Weighted clusters for the spin-1/2 J–Q model on the doubled tungsten carbide net, J = (1, 1), Q = 1

Spins 1/2 sit on the infinite doubled tungsten carbide net (two copies, or layers, joined site by site). Its 3D cell has four sites (A1 to A4), and A3(−1,0,0) is A3 shifted by (−1,0,0) cells. Each cell's 14 bonds form two symmetry classes:
class 1, J₁ = 1: A1–A3, A1–A3(−1,0,0), A1–A3(0,1,0), A1–A3(0,0,1), A1–A3(−1,0,1), A1–A3(0,1,1), A2–A4, A2–A4(−1,0,0), A2–A4(0,1,0), A2–A4(0,0,1), A2–A4(−1,0,1), A2–A4(0,1,1) (in a layer, making separate nets)
class 2, J₂ = 1: A1–A2, A3–A4 (rungs, making dimers)
H = Σ J Sᵢ·Sⱼ − Q Σ R counts each bond once, with Q = 1 and ħ = 1. Each cell has a term R on the rings A1–A2–A4(−1,0,0)–A3(−1,0,0), A1–A2–A4(−1,0,1)–A3(−1,0,1), A1–A2–A4–A3, A1–A2–A4(0,0,1)–A3(0,0,1), A1–A2–A4(0,1,0)–A3(0,1,0) and A1–A2–A4(0,1,1)–A3(0,1,1). On a ring 1–2–3–4, R = Π₁₂Π₃₄ + Π₁₄Π₂₃, with the singlet projector Πᵢⱼ = 1/4 − Sᵢ·Sⱼ. Bound the ground-state energy per site, e.

Bounds are rounded outwards (lower ones down, upper ones up). Gaps and percentages come from the printed numbers.

Let c₁, c₂ be the means of ⟨S·S⟩ over each class and r that of ⟨R⟩ over the rings. Then e = 3c₁ + 0.5 c₂ − 1.5 r. One bond has S·S = −3/4, 1/4 at total spin 0, 1, with levels −0.75, 0.25. R lies between 0 and 3/2. Term by term, e ≥ −(7/2) × 0.75 − (3/2) × 1.5 = −4.8750.

Any state bounds e from above. These repeat a unit along the given cell vectors, perhaps with commuting or disjoint gates on top, so that interval arithmetic can evaluate them on the infinite lattice.
optimized unit | repeated by | e ≤
four unentangled spins | (1,0,0) (0,1,0) (0,0,1) | −1.625 + 10⁻⁶
one 16-site cluster | (2,2,0) (1,0,1) (0,1,1) | −2.3321
one 16-site cluster joined by four 4-site gates | (2,2,0) (1,0,1) (0,1,1) | −2.3442

For Anderson's cluster bound, spread one cell's total couplings, 12 for c₁, 2 for c₂ and −6 for r, over the matching terms in a cluster, to make an operator W. Averaged over its symmetry copies, ⟨W⟩ = 4e in the ground state, so e ≥ λ/4 for its lowest eigenvalue λ. The weights can be tuned, and other terms added with weights that cancel over equivalent places, since neither changes that average. These are six of 43 clusters tried with tuned weights, each the best trade-off of bound and simplicity in its size range, except III, picked as a weaker contrast:
I, a square with two of its 20 neighbours: A1, A2, A4, A3, A1(1,0,0), A1(0,−1,0)
II, a class-2 bond with six of its twelve neighbours: A1, A2, A3, A4, A3(0,0,1), A4(0,0,1), A3(−1,0,0), A3(0,1,0)
III, a class-1 square with four of its 19 neighbours: A1, A3, A1(1,0,0), A3(0,0,1), A2, A2(1,0,0), A4, A4(0,0,1)
IV, A1 with its seven neighbours and two further sites: A1, A3, A3(−1,0,0), A3(0,1,0), A3(0,0,1), A3(−1,0,1), A3(0,1,1), A2, A1(0,0,−1), A4
V, a class-2 bond with ten of its twelve neighbours: A1, A2, A3, A4, A3(0,0,1), A4(0,0,1), A3(−1,0,0), A3(0,1,0), A4(−1,0,0), A4(0,1,0), A3(−1,0,1), A3(0,1,1)
VI, A1 with its seven neighbours and eight further sites: A1, A2, A3, A3(−1,0,0), A3(0,1,0), A3(0,0,1), A3(−1,0,1), A3(0,1,1), A1(0,0,1), A1(0,0,−1), A4, A4(−1,0,0), A4(0,1,0), A4(0,0,1), A4(−1,0,1), A4(0,1,1)

The table has certified lower bounds on e, with the number of free weights in brackets. The gap is from a row's best bound to the best trial state's energy, relative to 2.1567, that state's depth below the infinite-temperature energy −0.1875.
cluster | sites | bonds by class | equal weights | tuned weights | added pair terms | added four-site terms | gap | seconds
I | 6 | 4+2 | −3.4283 | −2.8197 (3) | −2.7762 (6) | −2.7761 (11) | 20% | 0.1
II | 8 | 6+3 | −2.9694 | −2.6728 (7) | −2.6539 (14) | −2.6514 (48) | 14% | 0.4
III | 8 | 8+4 | −3.0243 | −3.0243 (1) | none free | none free | 32% | 0.5
IV | 10 | 10+2 | −3.1920 | −2.6294 (7) | −2.5228 (21) | −2.5137 (190) | 7.9% | 4
V | 12 | 10+5 | −2.6820 | −2.5366 (11) | −2.5149 (35) | not run | 7.9% | 0.9
VI | 16 | 18+7 | −2.5898 | −2.5044 (3) | −2.4960 (10) | not run | 7.0% | 21
On VI, tuned weights close 35% of the gap from −2.5898 and added pair terms 3.4%. The 6 sites of I beat the 8 of III by 0.2482.

Number the sites of VI from 1 to 16. Each row's terms share its weight evenly.
for | terms | equal weight | mean in a ground state of that W | tuned weight
c₁ | 1–3, 1–4, 1–5, 1–6, 1–7, 1–8 | 4 | −0.153 | 6.9
c₁ | 2–11, 2–12, 2–13, 2–14, 2–15, 2–16 | 4 | −0.156 | 4.5
c₁ | 3–10, 4–10, 5–10, 6–9, 7–9, 8–9 | 4 | −0.241 | 0.6
c₂ | 1–2 | 2/7 | −0.614 | 5.7
c₂ | 3–11, 4–12, 5–13, 6–14, 7–15, 8–16 | 12/7 | −0.655 | −3.7
r | 1–2–11–3, 1–2–12–4, 1–2–13–5, 1–2–14–6, 1–2–15–7, 1–2–16–8 | −6 | 1.143 | −6
Equal weights let c₁ be −0.241 on 3–10 but −0.153 on the equivalent 1–3. Tuning gives these two terms the weights 0.10 and 1.2, and both means become −0.149 in a mixture of the tuned W's lowest states. For total Sᶻ = 0, 1, 2, 3, 4, W's lowest levels are −10.0175, −10.0175, −9.6730, −9.2435, −8.7302, and no other sector goes below the least of them. With these rounded weights, interval Cholesky factorization proves W ≥ −10.0175, so e ≥ −2.5044.

That optimum still tells apart operators that the lattice makes equivalent. Added terms equalize the set below, the best of up to four tried, using two of the seven further free weights.
added terms | mean beforehand | weight
S·S on 1–9, 1–10 | 0.067 | −1
S·S on 3–6, 4–7, 5–8 | 0.126 | −0.5
S·S on 11–14, 12–15, 13–16 | 0.127 | 1.5
The six earlier weights are now 6.5, 5.4, 0.1, 6.5, −4.5, −6. With this rounding, W ≥ −9.9848, so e ≥ −2.4962, a gain of 0.0082. The table's −2.4960 comes from a separate certificate, with all ten free weights tuned to seven decimals.

The best lower bound is the table's entry for VI with added pair terms, whose certificate isn't printed. So −2.4960 ≤ e ≤ −2.3442, which is 0.7192 to 0.8710 below the unentangled state's −1.625.
uncertified mean | optimum of cluster VI | best trial state | difference × coefficient in e
c₁ | −0.1429 | −0.0552 | 0.2631
c₂ | −0.6551 | −0.7132 | −0.0291
r | 1.1598 | 1.2148 | −0.0825
The last column adds up to 0.1515, which differs from cluster VI's gap of 0.1518 owing to rounding.

Retuning cluster V, without added terms, at other values of Q gives these bounds, beside its uncertified means:
Q | e ≥ | c₁ | c₂ | r
0.25 | −1.4006 | −0.30 | −0.41 | 0.81
0.5 | −1.7325 | −0.25 | −0.51 | 0.96
0.75 | −2.1166 | −0.20 | −0.59 | 1.08
1.25 | −2.9773 | −0.13 | −0.67 | 1.19
1.5 | −3.4296 | −0.12 | −0.69 | 1.22
2 | −4.3522 | −0.09 | −0.71 | 1.24
Used as a trial state at another Q, the original ground state has energy e + (−1.5 r)(Q − 1), which can't be below that row's bound. Since e ≤ −2.3442, Q = 2 gives r ≤ (−4.3522 + 2.3442)/(−1.5) ≤ 1.339 and Q = 0.25 gives r ≥ (−1.4006 + 2.3442)/1.125 ≥ 0.838.